Bottom of the lowest band, from local energies, in a body-centred tetragonal lattice with space group I4₁cd

A particle in the infinite continuum has H = −∇² + V, where

V = −10 C₁ + 5 C₂
C₁ = cos x cos y cos 2z
C₂ = sin 2x sin y cos z − sin x sin 2y sin z

The coordinates are the phases bᵢ·r of the conventional cell's reciprocal basis, so ∇² = ∂x² + ∂y² + 0.75∂z², with energies in units of ħ²b₁²/2m. Reciprocal vectors G = (h, j, l) have integer entries with h + j + l even, and |G|² = h² + j² + 0.75l². Bound the least energy E₀, which is measured from V's mean.

Bounds are rounded outwards (lower ones down, upper ones up). Percentages come from the printed numbers.

Term by term V ≥ −(10×1 + 5×2) = −20, and subdividing the cell proves V ≥ v = −10.1. To improve on E₀ ≥ −10.1, write H = (∇ + ∇S)†·(∇ + ∇S) + ε, with S real and periodic. Here ε = V + ∇²S − |∇S|² is the local energy of exp(−S). The first term is nonnegative and annihilates exp(−S), so min ε ≤ E₀ ≤ max ε (Barta).

Build S from C₁ and C₂. Each symmetrized wave C below has −∇²C = tC, so its coefficient in ∇Cᵢ·∇Cⱼ is that in CᵢCⱼ times (tᵢ + tⱼ − t)/2.

wave | t | size at most
C₁ | 5 | 1
C₂ | 5.75 | 2
C₃ = cos 2x + cos 2y | 4 | 2
C₄ = cos x cos y sin 2z | 5 | 1
C₅ = sin 2x sin y sin z + sin x sin 2y cos z | 5.75 | 2
C₆ = cos 2x cos 2z − cos 2y cos 2z | 7 | 2
C₇ = cos 2x cos 2y | 8 | 1
C₈ = sin 2x sin y sin 3z − sin x sin 2y cos 3z | 11.75 | 2
C₉ = cos 4z | 12 | 1
C₁₀ = cos 3x cos y sin 2z + cos x cos 3y sin 2z | 13 | 2
C₁₁ = sin 3x sin 2y cos z + sin 2x sin 3y sin z | 13.75 | 2
C₁₂ = cos 4x + cos 4y | 16 | 2
C₁₃ = cos 2x cos 4z + cos 2y cos 4z | 16 | 2
C₁₄ = cos 4x cos 2z − cos 4y cos 2z | 19 | 2
C₁₅ = sin 3x sin 2y cos 3z − sin 2x sin 3y sin 3z | 19.75 | 2
C₁₆ = cos 4x cos 2y + cos 2x cos 4y | 20 | 2
C₁₇ = cos 2x cos 2y cos 4z | 20 | 1
C₁₈ = cos 3x cos 3y sin 2z | 21 | 1
C₁₉ = cos 4x cos 2y cos 2z − cos 2x cos 4y cos 2z | 23 | 2

C₁² = 1/8 + (1/8) C₃ + (1/8) C₇ + (1/8) C₉ + (1/8) C₁₃ + (1/8) C₁₇, so |∇C₁|² = 5/8 + (3/8) C₃ + (1/8) C₇ − (1/8) C₉ − (3/8) C₁₃ − (5/8) C₁₇
C₁C₂ = (1/8) C₅ − (1/8) C₈ + (1/8) C₁₁ + (1/8) C₁₅, so ∇C₁·∇C₂ = (5/16) C₅ + (1/16) C₈ − (3/16) C₁₁ − (9/16) C₁₅
C₂² = 1/4 − (1/8) C₃ − (1/4) C₄ + (1/8) C₆ + (1/4) C₁₀ − (1/8) C₁₂ − (1/8) C₁₄ + (1/8) C₁₆ − (1/4) C₁₈ + (1/8) C₁₉, so |∇C₂|² = 23/16 − (15/32) C₃ − (13/16) C₄ + (9/32) C₆ − (3/16) C₁₀ + (9/32) C₁₂ + (15/32) C₁₄ − (17/32) C₁₆ + (19/16) C₁₈ − (23/32) C₁₉

For S = s₁C₁ + s₂C₂, ε has mean −0.625 s₁² − 1.4375 s₂², and its terms include C₁ times −10 − 5 s₁ and C₂ times 5 − 5.75 s₂.

The coefficients −2 and 20/23 would make ∇²S cancel V. Tuned for a term-by-term estimate, S = −0.58 C₁ + 0.52 C₂ gives
ε = −0.59895 − 7.1 C₁ + 2.01 C₂ + 0.0006 C₃ + 0.2197 C₄ + 0.1885 C₅ − 0.07605 C₆ − 0.04205 C₇ + 0.0377 C₈ + 0.04205 C₉ + 0.0507 C₁₀ − 0.1131 C₁₁ − 0.07605 C₁₂ + 0.12615 C₁₃ − 0.12675 C₁₄ − 0.3393 C₁₅ + 0.14365 C₁₆ + 0.21025 C₁₇ − 0.3211 C₁₈ + 0.19435 C₁₉.
The waves add up to at most 14.901 in size, so E₀ ≥ −15.50, which is no better than v.

Tuned for the true minimum, S = −1.1 C₁ + 0.43 C₂ gives
ε = −1.02204375 − 4.5 C₁ + 2.5275 C₂ − 0.367078125 C₃ + 0.15023125 C₄ + 0.295625 C₅ − 0.052003125 C₆ − 0.15125 C₇ + 0.059125 C₈ + 0.15125 C₉ + 0.03466875 C₁₀ − 0.177375 C₁₁ − 0.052003125 C₁₂ + 0.45375 C₁₃ − 0.086671875 C₁₄ − 0.532125 C₁₅ + 0.098228125 C₁₆ + 0.75625 C₁₇ − 0.21956875 C₁₈ + 0.132896875 C₁₉.
Subdivision proves −5.03 ≤ ε ≤ 4.6 everywhere.

Since min ε is concave in S, it can be maximized numerically, and then proved by subdivision. The listed waves join S in order of their terms' sizes in the last ε above. The shortfall is measured from the upper end of −3.223 ≤ E₀ ≤ −3.222, which Ritz's method and a Schur complement give in 513 fully symmetric functions (the ground state is positive, so it has that symmetry).

waves in S | rounded coefficients of C₁, C₂ | E₀ ≥ | relative shortfall | time
C₁ and C₂ | −1.1, 0.43 | −5.02 | 56% | 0.5 s
+ C₁₃, C₁₅ | −1.4, 0.48 | −4.41 | 37% | 3.1 s
+ C₃, C₅, C₁₇ | −1.4, 0.53 | −3.92 | 22% | 0.5 s
+ C₁₁, C₁₄, C₁₆, C₁₈, C₁₉ | −1.4, 0.60 | −3.82 | 19% | 0.7 s
+ C₄, C₆, C₇, C₈, C₉, C₁₀, C₁₂ | −1.4, 0.60 | −3.72 | 15% | 0.8 s
+ 19 more from the previous row's ε | −1.5, 0.63 | −3.55 | 10% | 1.8 s

Second-order perturbation theory gives −10²×(1/8)/5 − 5²×(1/4)/5.75 ≈ −3.587, which is provably too low, by about 11% of |E₀|.

Scale V by λ, and compare the first row's bound and relative shortfall with those of the Schur complement on the 6 functions of least t, which lowers λV among the rest to a floor proved afresh for each λ. Barta's bounds use the unrounded coefficients.

λ | E₀ at most | floor of λV | rounded coefficients in S | Barta | Schur
0.25 | −0.22335 | −2.51 | −0.42, 0.18 | −0.606 (171%) | −0.22436 (0.45%)
1 | −3.222 | −10.1 | −1.1, 0.43 | −5.02 (56%) | −4.16 (29%)
4 | −25.3 | −40.1 | −2.4, 0.85 | −28.7 (13%) | −38.3 (51%)
16 | −130.3 | −161 | −5.0, 1.9 | −135.8 (4.2%) | −185 (42%)

Barta's bound is the higher only at λ = 4 and 16.